Building Bazley's bound for ¹A₁, ³A₁ and ³B₂ in LiH₆⁷⁺ (centred hexagon, R = 1.5 bohr)

Two electrons move in the continuum around fixed nuclei: Li, H(2), H(3), H(4), H(5) and H(6) go round a regular hexagon, at a distance R from H(1) at its centre, where R = 1.5. In atomic units Ĥ = h₁ + h₂ + 1/r₁₂, with h = −∇²/2 − 1/r_H(1) − 3/r_Li − 1/r_H(2) − 1/r_H(3) − 1/r_H(4) − 1/r_H(5) − 1/r_H(6). Energies omit the nuclear repulsion, 9·1/1.5 + 3·3/1.5 + 4·1/2.598 + 2·3/2.598 + 2·1/3 + 3/3 ≈ 17.516. The point group is C2v, with H(1) at (0, 0, −0.33), Li at (0, 0, 1.17), H(2) at (0, 1.30, 0.42), H(3) at (0, 1.30, −1.08) and H(4) at (0, 0, −1.83) and the others placed by symmetry. In each of the sectors ¹A₁ (totally symmetric), ³A₁ and ³B₂ (transforming like y), the levels are E₀ ≤ E₁ ≤ …, with each multiplet counted once. Which configurations carry the lower bound on E₀?

Bounds are rounded outwards (lower ones down, upper ones up). Gaps and percentages come from the printed numbers.

The states of h below −2.57 are counted by the eigenvalues above 1 of its Birman–Schwinger kernel. Expanding that in 1428 Sturmians, with a bound on the rest, shows that eigenvalue number 15 is at most 0.988, so there are only 14: 7×a₁ + 4×b₂ + 2×b₁ + a₂. Gaussian orbitals |i⟩ approximate those, and 2×b₁ + 6×a₁ + 3×b₂ + a₂ more, marked °, allow for correlation. Bounds on their residuals prove h ≥ Σ eᵢ|i⟩⟨i| − 2.57(1 − P), where P projects on all 26. These are the main ones used below, with their radius about the centre of charge, their mean inverse distance from each kind of centre (which shows where they sit) and their e:

orbital | √⟨r²⟩ | ⟨1/r_H(1)⟩ | ⟨1/r_Li⟩ | ⟨1/r_H(2)⟩ | ⟨1/r_H(3)⟩ | ⟨1/r_H(4)⟩ | e
1a₁ | 1.24 | 0.71 | 2.93 | 0.69 | 0.40 | 0.34 | −7.658
2a₁ | 1.14 | 1.39 | 0.81 | 0.69 | 0.67 | 0.65 | −5.422
1b₂ | 1.48 | 0.75 | 0.72 | 0.92 | 0.58 | 0.44 | −4.724
3a₁ | 1.68 | 0.77 | 0.67 | 0.62 | 0.66 | 0.99 | −4.169
4a₁ | 1.8 | 0.85 | 0.65 | 0.76 | 0.55 | 0.43 | −3.784
2b₂ | 1.8 | 0.65 | 0.60 | 0.59 | 0.80 | 0.56 | −3.780
5a₁ | 2.2 | 0.54 | 0.78 | 0.51 | 0.46 | 0.36 | −3.205
6a₁ | 2.1 | 0.68 | 0.58 | 0.50 | 0.59 | 0.91 | −3.006
3b₂ | 2.2 | 0.54 | 0.62 | 0.59 | 0.52 | 0.46 | −2.760
4b₂ | 2.5 | 0.53 | 0.50 | 0.56 | 0.45 | 0.37 | −2.654
8a₁° | 1.9 | 0.74 | 1.16 | 0.60 | 0.61 | 0.72 | −2.327
6b₂° | 2.1 | 0.80 | 0.58 | 0.73 | 0.66 | 0.44 | −1.669
11a₁° | 2.2 | 0.57 | 1.03 | 0.61 | 0.41 | 0.38 | −1.560
13a₁° | 2.2 | 0.63 | 1.48 | 0.55 | 0.45 | 0.63 | −1.293

Without repulsion a configuration has its bare energy, the sum of its e. A state with an electron outside P is only known to lie above −7.658 − 2.57 = −10.228, a ceiling on every bound from these orbitals. Bazley's projection restores part of the repulsion: by Cauchy–Schwarz, 1/r₁₂ is at least the operator that is (Q r₁₂ Q)⁻¹ on a set Q of configurations and 0 elsewhere, so that replacement lowers every level. A bound is set either by an eigenvalue of the matrix inside Q or by something left outside. Q starts from the lowest configuration. Each later step adds the lowest one outside if that holds the bound down, and otherwise the one that gains most at that step. The first few give a certificate: with their bare energies D on a diagonal and a rounded matrix M ≥ Q r₁₂ Q, completing squares in D + M⁻¹ − x leaves as many negative ones as there are eigenvalues below x. That is done with the exact M⁻¹ and shown rounded, without terms under 0.0005, and rounding M and x can leave it a little below the table's row for the same configurations. The conclusions use each table's last row, and not these short certificates.

¹A₁ has 13·14/2 (a₁⊗a₁) + 7·8/2 (b₂⊗b₂) + 4·5/2 (b₁⊗b₁) + 2·3/2 (a₂⊗a₂) = 132 configurations. From above, 256 correlated Gaussians give −13.6696, which leaves 1.6464 to recover from bare (1a₁)².

added to Q | its bare energy | bound set by | E₀ ≥ | recovered
(1a₁)² | −7.658 − 7.658 = −15.316 | Q's matrix | −13.994 | 80.3%
1a₁ 2a₁ | −7.658 − 5.422 = −13.080 | Q's matrix | −13.969 | 81.8%
1a₁ 5a₁ | −7.658 − 3.205 = −10.863 | Q's matrix | −13.950 | 83.0%
1a₁ 13a₁° | −7.658 − 1.293 = −8.951 | Q's matrix | −13.938 | 83.7%
1a₁ 11a₁° | −7.658 − 1.560 = −9.218 | Q's matrix | −13.923 | 84.6%
1a₁ 8a₁° | −7.658 − 2.327 = −9.985 | Q's matrix | −13.910 | 85.4%
1a₁ 3a₁ | −7.658 − 4.169 = −11.827 | Q's matrix | −13.893 | 86.4%
all 132 |  | Q's matrix | −13.808 | 91.6%

For the first three, with x = −13.952:

rows of M | rows of M⁻¹, to four decimals | diagonal of D + M⁻¹ − x
0.757  −0.197  −0.148 | 1.3869  0.1680  0.1135 | 0.0229
−0.197  1.660  −0.050 | 0.1680  0.6232  0.0298 | 1.4952
−0.148  −0.050  1.883 | 0.1135  0.0298  0.5408 | 3.6298

The quadratic form is about 3.630(v₃ + 0.031v₁ + 0.008v₂)² + 1.495(v₂ + 0.112v₁)² + 0.0007v₁². Outside Q nothing is below 1a₁ 3a₁ at −11.827, so E₀ ≥ −13.952, against the table's −13.950.

³A₁ has 13·12/2 (a₁⊗a₁) + 7·6/2 (b₂⊗b₂) + 4·3/2 (b₁⊗b₁) + 2·1/2 (a₂⊗a₂) = 106 configurations. From above, 256 correlated Gaussians give −12.4564, which leaves 0.6236 to recover from bare 1a₁ 2a₁.

added to Q | its bare energy | bound set by | E₀ ≥ | recovered
1a₁ 2a₁ | −7.658 − 5.422 = −13.080 | Q's matrix | −12.515 | 90.6%
1a₁ 3a₁ | −7.658 − 4.169 = −11.827 | Q's matrix | −12.499 | 93.2%
1a₁ 4a₁ | −7.658 − 3.784 = −11.442 | Q's matrix | −12.495 | 93.8%
1a₁ 8a₁° | −7.658 − 2.327 = −9.985 | Q's matrix | −12.491 | 94.5%
2a₁ 5a₁ | −5.422 − 3.205 = −8.627 | Q's matrix | −12.489 | 94.8%
2a₁ 3a₁ | −5.422 − 4.169 = −9.591 | Q's matrix | −12.487 | 95.1%
2a₁ 6a₁ | −5.422 − 3.006 = −8.428 | Q's matrix | −12.485 | 95.4%
all 106 |  | Q's matrix | −12.468 | 98.1%

For the first three, with x = −12.495:

rows of M | rows of M⁻¹, to four decimals | diagonal of D + M⁻¹ − x
1.770  −0.429  −0.214 | 0.5984  0.1094  0.0575 | 0.0134
−0.429  2.266  0.155 | 0.1094  0.4637  −0.0251 | 1.1317
−0.214  0.155  1.933 | 0.0575  −0.0251  0.5257 | 1.5787

The quadratic form is about 1.579(v₃ + 0.036v₁ − 0.016v₂)² + 1.131(v₂ + 0.097v₁)² + 0.0006v₁². Outside Q nothing is below 1a₁ 5a₁ at −10.863, so E₀ ≥ −12.495.

³B₂ has 13·7 (a₁⊗b₂) + 4·2 (b₁⊗a₂) = 99 configurations. From above, 256 correlated Gaussians give −11.7397, which leaves 0.6423 to recover from bare 1a₁ 1b₂.

added to Q | its bare energy | bound set by | E₀ ≥ | recovered
1a₁ 1b₂ | −7.658 − 4.724 = −12.382 | Q's matrix | −11.801 | 90.5%
1a₁ 2b₂ | −7.658 − 3.780 = −11.438 | Q's matrix | −11.790 | 92.2%
1a₁ 4b₂ | −7.658 − 2.654 = −10.312 | Q's matrix | −11.782 | 93.4%
1b₂ 4a₁ | −4.724 − 3.784 = −8.508 | Q's matrix | −11.778 | 94.0%
2a₁ 2b₂ | −5.422 − 3.780 = −9.202 | Q's matrix | −11.775 | 94.5%
1a₁ 6b₂° | −7.658 − 1.669 = −9.327 | Q's matrix | −11.774 | 94.7%
4a₁ 4b₂ | −3.784 − 2.654 = −6.438 | Q's matrix | −11.773 | 94.8%
all 99 |  | Q's matrix | −11.756 | 97.5%

For the first three, with x = −11.783:

rows of M | rows of M⁻¹, to four decimals | diagonal of D + M⁻¹ − x
1.721  −0.398  −0.267 | 0.6178  0.1130  0.0681 | 0.0188
−0.398  2.204  −0.048 | 0.1130  0.4746  0.0212 | 0.8196
−0.267  −0.048  2.503 | 0.0681  0.0212  0.4072 | 1.8782

The quadratic form is about 1.878(v₃ + 0.036v₁ + 0.011v₂)² + 0.819(v₂ + 0.137v₁)² + 0.0009v₁². Outside Q nothing is below 1a₁ 3b₂ at −10.418, so E₀ ≥ −11.783, against the table's −11.782.

Taking out of the full Q every configuration with an orbital of one symmetry lowers the bounds by:

orbitals | ¹A₁ | ³A₁ | ³B₂
a₁ | 1.508 (to bare (1a₁)²) | 0.612 (to bare 1a₁ 2a₁) | 0.626 (to bare 1a₁ 1b₂)
b₂ | 0.016 | 0.002 | 0.626 (to bare 1a₁ 1b₂)
b₁ | 0.015 | 0.001 | 0.002
a₂ | under 0.001 | under 0.001 | 0.002

The full bounds took 21 s. In the vector that attains each (uncertified), the slack comes from the projected repulsion and from replacing h by e. Those two parts reach from the unrounded bound up to that vector's own true energy, and so need not add up to the gap to the Gaussians' upper bound. That gap is also given relative to the ionization energy (the ion's ground energy, from a separate trial function, less this level's upper bound: −7.655 + 13.669 = 6.014 for ¹A₁, −7.655 + 12.456 = 4.801 for ³A₁, −7.655 + 11.739 = 4.084 for ³B₂).

sector | leading weights | true − projected repulsion | ⟨h₁ + h₂⟩ − bare | gap
¹A₁ | (1a₁)² 0.966, 1a₁ 2a₁ 0.023, 1a₁ 5a₁ 0.0026 | 1.5591 − 1.4079 = 0.1512 | 0.0097 | 0.1384 (2.3%)
³A₁ | 1a₁ 2a₁ 0.983, 1a₁ 3a₁ 0.013, 1a₁ 4a₁ 0.0019 | 0.5936 − 0.5878 = 0.0058 | 0.0056 | 0.0116 (0.24%)
³B₂ | 1a₁ 1b₂ 0.973, 1a₁ 2b₂ 0.023, 1a₁ 4b₂ 0.0018 | 0.6058 − 0.5956 = 0.0102 | 0.0071 | 0.0163 (0.40%)